Freezing one spin at a time: a lower bound for an 11-site piece of the triangular lattice in the Hubbard model

The sites, with one orbital each, lie on a triangular grid:

 1   2   3   4   5   6   7
   8   9      10      11

The 15 nearest-neighbour bonds are 1–2–…–7, 8–9, 1–8, 2–8, 2–9, 3–9, 4–10, 5–10, 6–11 and 7–11. The Hamiltonian is H = −t Σ hᵢⱼ + U Σ nᵢ↑nᵢ↓, where hᵢⱼ = Σσ (c†ᵢσ cⱼσ + h.c.) hops along a bond. Here t = 1 and U = 6, so energies are in units of t.

We bound E₀, the lowest energy of this finite lattice model with 10 electrons, from below using only 11×11 matrices.

Bounds are rounded outwards (lower ones down, upper ones up), unless marked “about”. Gaps and percentages come from the printed numbers.

The one-electron levels are −3.013, −2.428, −1.808, −0.683, 0.257, 0.516, 1 (twice), 1.543, 1.660 and 1.956, so 10 free electrons close a shell below a gap of 0.259. Minimizing the one-body part and the interaction separately gives about −15.35. From above, the best determinant found, which breaks spin symmetry with |n↑ − n↓| up to 0.94, gives −5.625 and a Lanczos vector of spin 0 over 213,444 determinants gives E₀ ≤ −7.230, a correlation energy of 1.605.

Every multiplet has a state with five electrons of each spin. Write H = H↑ + H↓, where H↑ has the up spins' one-body terms and half of the interaction. The down electrons don't move in H↑ (a Falicov–Kimball model), so its minimum is found by freezing them on five sites, raising those by 3, and filling the lowest five levels. H↓ has the same minimum. There are 462 patterns, in 336 symmetry classes, and all were bounded in interval arithmetic in 0.02 s. These are the lowest eight and the highest two. A bond is cut if just one of its ends holds a frozen electron.

frozen on | equivalent patterns | bonds cut | moving electrons there | energy ≥
{2, 3, 7, 8, 10} | 2 | 10 | 0.59 | −4.3065
{2, 6, 7, 8, 10} | 2 | 10 | 0.61 | −4.3019
{1, 2, 4, 7, 9} | 2 | 10 | 0.57 | −4.2996
{2, 5, 7, 8, 11} | 1 | 10 | 0.59 | −4.2850
{2, 7, 8, 10, 11} | 1 | 9 | 0.61 | −4.2486
{2, 4, 6, 7, 10} | 2 | 10 | 0.60 | −4.2394
{2, 4, 5, 7, 11} | 1 | 10 | 0.59 | −4.2335
{1, 2, 7, 9, 10} | 2 | 9 | 0.56 | −4.2294
{1, 3, 4, 5, 10} | 1 | 5 | 0.79 | −2.6923
{3, 4, 5, 9, 10} | 1 | 4 | 0.83 | −2.6655

With {2, 3, 7, 8, 10} frozen, the filled levels are −2.047, −1.512, −1.114, −0.136 and 0.502, and the next is 1.500. Before rounding, the filled levels add up to the table's first energy, so E₀ ≥ 2×(−4.3065) = −8.6130. That closes 83% of the distance from −15.35 to the upper bound and leaves 86% of the correlation energy.

Nothing yet makes the frozen and the moving electrons share one density, as the two spins do at Sᶻ = 0 in any multiplet. Adding Σ wᵢ(nᵢ↑ − nᵢ↓) to H↑ and subtracting it from H↓ leaves H unchanged, and keeps the halves mirror images. A moving electron now pays wᵢ and a frozen one −wᵢ. The table gives mean densities per spin and site for the pattern above, each rounded on its own, and tuned values of w, with w₁ = 0.

equivalent sites | frozen | moving | trial state | w
1 | 0 | 0.86 | 0.44 | 0
2 | 1 | 0.15 | 0.34 | −0.19
3 | 1 | 0.13 | 0.44 | 0.06
4 | 0 | 0.78 | 0.47 | −0.04
5 | 0 | 0.65 | 0.51 | 0.02
6 | 0 | 0.59 | 0.51 | −0.01
7, 11 | 1/2 | 0.42 | 0.49 | −0.13
8 | 1 | 0.13 | 0.42 | −0.15
9 | 0 | 0.78 | 0.42 | −0.14
10 | 1 | 0.08 | 0.47 | −0.09

lowest patterns now | bonds cut | filled levels' sum ≥ | Σw over the pattern | energy ≥
{2, 4, 5, 6, 7} | 9 | −4.4516 | −0.35 | −4.1016
{3, 6, 7, 8, 10} | 11 | −4.4204 | −0.32 | −4.1004
{2, 3, 7, 8, 10} | 10 | −4.6002 | −0.5 | −4.1002
{1, 5, 6, 7, 9} | 9 | −4.3577 | −0.26 | −4.0977
{3, 5, 6, 7, 10} | 7 | −4.2463 | −0.15 | −4.0963
{1, 2, 4, 7, 9} | 10 | −4.5955 | −0.5 | −4.0955

So E₀ ≥ 2×(−4.1016) = −8.2032, and the gap shrinks by 30%, to 61% of the correlation energy. For other U and electron numbers N the same steps give:

U | N | a lowest pattern at w = 0 | bonds cut | E₀ ≥ | with tuned w | E₀ ≤ (determinant)
−4 | 10 | {1, 3, 5, 7, 9} | 11 | −28.502 | −28.230 | −26.029
0.5 | 10 | {2, 7, 8, 10, 11} | 9 | −14.483 | −14.253 | −14.162
2 | 10 | {2, 6, 7, 8, 10} | 10 | −12.246 | −11.745 | −10.730
4 | 10 | {2, 6, 7, 8, 10} | 10 | −10.087 | −9.598 | −7.316
8 | 10 | {1, 2, 4, 7, 9} | 10 | −7.626 | −7.256 | −4.654
16 | 10 | {1, 2, 4, 7, 9} | 10 | −5.663 | −5.474 | −3.102
6 | 4 | {7, 11} | 2 | −10.557 | −9.914 | −8.957
6 | 6 | {1, 3, 9} | 6 | −12.459 | −11.930 | −9.620
6 | 8 | {1, 7, 9, 10} | 9 | −11.634 | −11.186 | −8.473
6 | 12 | {2, 4, 6, 7, 8, 11} | 9 | −2.504 | −2.114 | 0.868
6 | 14 | {2, 3, 4, 5, 8, 9, 10} | 3 | 7.534 | 8.123 | 10.267
6 | 16 | {1, 2, 3, 4, 5, 6, 8, 9} | 4 | 20.251 | 21.112 | 22.263